Intermediate Hamiltonians for a harmonic trap with a Gaussian plug

In the continuum in three dimensions, H = −½∇² + V(r) (ħ = 1, unit mass), with V(r) = r²/2 + 5e^(−0.5r²). Bound the lowest level E with ℓ = 0 and with ℓ = 1, by splitting off a solvable harmonic Hamiltonian H₀ and projecting the rest on N functions. Errors, in brackets, are relative to the kinetic energy.

Bounds are rounded outwards (lower ones down, upper ones up). Errors come from the printed numbers.

Write H = H₀ + W with W > 0. By Cauchy–Schwarz, W ≥ Σ|i⟩(B⁻¹)ᵢⱼ⟨j| for any N functions, where Bᵢⱼ = ⟨i|1/W|j⟩. Bazley takes H₀'s lowest eigenstates, so the levels are bounded below by those of an N×N matrix, but capped at the first level of H₀ that is left out. Ritz's upper bound uses ⟨i|W|j⟩ in place of B⁻¹. Integrals and eigenvalues are enclosed in interval arithmetic, and errors are measured from the middle of a validated node count's interval. The tables give that matrix's lowest eigenvalue, the cap, and the resulting bounds.

For ℓ = 0, 3.46112009 < E < 3.46112010, with a kinetic energy near 0.430, and the next level is between 5.136723 and 5.136724, with a kinetic energy near 1.35. The base potential 0.5r² − 0.25 leaves W = 0.25 + 5e^(−0.5r²). H₀'s levels begin 5/4, 3.25 and 5.25, and its first two reduced radial functions are r e^(−r²/2) and (1 − 2r²/3)r e^(−r²/2). In the first, ⟨1/W⟩ ≈ 0.438982, whose inverse 2.27800 replaces ⟨W⟩ = 1/4 + 10√6/9 ≈ 2.97166. For N = 2, with normalized functions, B ≈ [[0.4389821, −0.3097145], [−0.3097145, 1.105926]] and B⁻¹ ≈ [[2.83892, 0.795039], [0.795039, 1.12687]].
N | matrix's lowest | cap | lower | Ritz | lower, next level
1 | 3.5280 | 3.25 | 3.250 (49%) | 4.222 (177%) | 3.25 (140%)
2 | 3.4249 | 5.25 | 3.424 (8.6%) | 3.486 (5.8%) | 5.040 (7.2%)
3 | 3.4492 | 7.25 | 3.449 (2.8%) | 3.4641 (0.69%) | 5.123 (1.0%)
4 | 3.45938 | 9.25 | 3.4593 (0.42%) | 3.46132 (0.046%) | 5.124 (0.94%)
6 | 3.4611024 | 53/4 | 3.461102 (0.0042%) | 3.4611230 (0.00068%) | 5.1356 (0.083%)
The cap sets the lower bound on E at N = 1.

Lowering the base to 0.5r² − 3.2 makes W more nearly constant, but lowers the caps. In its lowest state, ⟨1/W⟩ ≈ 0.1766535, whose inverse 5.66080 replaces ⟨W⟩ = 3.2 + 10√6/9 ≈ 5.92166. For N = 2, with normalized functions, B ≈ [[0.17665346, −0.038843662], [−0.038843662, 0.22681760]] and B⁻¹ ≈ [[5.88231, 1.00738], [1.00738, 4.58135]].
N | matrix's lowest | cap | lower | Ritz | lower, next level
1 | 3.9608 | 0.3 | 0.30 (735%) | 4.222 (177%) | 0.30 (358%)
2 | 3.46554 | 2.3 | 2.30 (270%) | 3.486 (5.8%) | 2.30 (210%)
3 | 3.460455 | 4.3 | 3.46045 (0.16%) | 3.4641 (0.69%) | 4.30 (62%)
4 | 3.460975 | 6.3 | 3.46097 (0.035%) | 3.46132 (0.046%) | 5.1355 (0.091%)
6 | 3.46111541 | 10.3 | 3.4611154 (0.0011%) | 3.4611230 (0.00068%) | 5.13660 (0.0091%)
The cap sets the lower bound on E at N = 1 and 2.
The lowered base gives the better lower bound on E at N = 3, 4 and 6.

For ℓ = 1, 3.84688793 < E < 3.84688794, with a kinetic energy near 0.813, and the next level is between 5.713333 and 5.713334, with a kinetic energy near 1.86. With the base 0.5r² − 0.25, H₀'s levels begin 9/4, 4.25 and 6.25, and its first two reduced radial functions are r²e^(−r²/2) and (1 − 2r²/5)r²e^(−r²/2). In the first, ⟨1/W⟩ ≈ 0.691863, whose inverse 1.44537 replaces ⟨W⟩ = 1/4 + 20√6/27 ≈ 2.06444. For N = 2, with normalized functions, B ≈ [[0.6918629, −0.5017803], [−0.5017803, 1.491747]] and B⁻¹ ≈ [[1.91176, 0.643060], [0.643060, 0.886662]].
N | matrix's lowest | cap | lower | Ritz | lower, next level
1 | 3.6954 | 4.25 | 3.695 (19%) | 4.315 (58%) | 4.25 (79%)
2 | 3.84228 | 6.25 | 3.8422 (0.58%) | 3.8484 (0.19%) | 5.45 (14%)
3 | 3.84269 | 8.25 | 3.8426 (0.53%) | 3.8481 (0.15%) | 5.695 (0.99%)
4 | 3.84502 | 41/4 | 3.8450 (0.23%) | 3.84717 (0.035%) | 5.7104 (0.16%)
6 | 3.8468314 | 57/4 | 3.846831 (0.0070%) | 3.8468907 (0.00034%) | 5.7120 (0.072%)

Lowering the base to 0.5r² − 3.2 makes W more nearly constant, but lowers the caps. In its lowest state, ⟨1/W⟩ ≈ 0.2083692, whose inverse 4.79917 replaces ⟨W⟩ = 3.2 + 20√6/27 ≈ 5.01444. For N = 2, with normalized functions, B ≈ [[0.20836918, −0.041755981], [−0.041755981, 0.24221403]] and B⁻¹ ≈ [[4.970902, 0.8569482], [0.8569482, 4.276312]].
N | matrix's lowest | cap | lower | Ritz | lower, next level
1 | 4.0992 | 1.3 | 1.30 (313%) | 4.315 (58%) | 1.30 (237%)
2 | 3.846396 | 3.3 | 3.300 (67%) | 3.8484 (0.19%) | 3.30 (130%)
3 | 3.846386 | 5.3 | 3.84638 (0.062%) | 3.8481 (0.15%) | 5.30 (22%)
4 | 3.846653 | 7.3 | 3.84665 (0.029%) | 3.84717 (0.035%) | 5.71279 (0.029%)
6 | 3.84688223 | 11.3 | 3.8468822 (0.00071%) | 3.8468907 (0.00034%) | 5.71315 (0.0099%)
The cap sets the lower bound on E at N = 1 and 2.
The lowered base gives the better lower bound on E at N = 3, 4 and 6.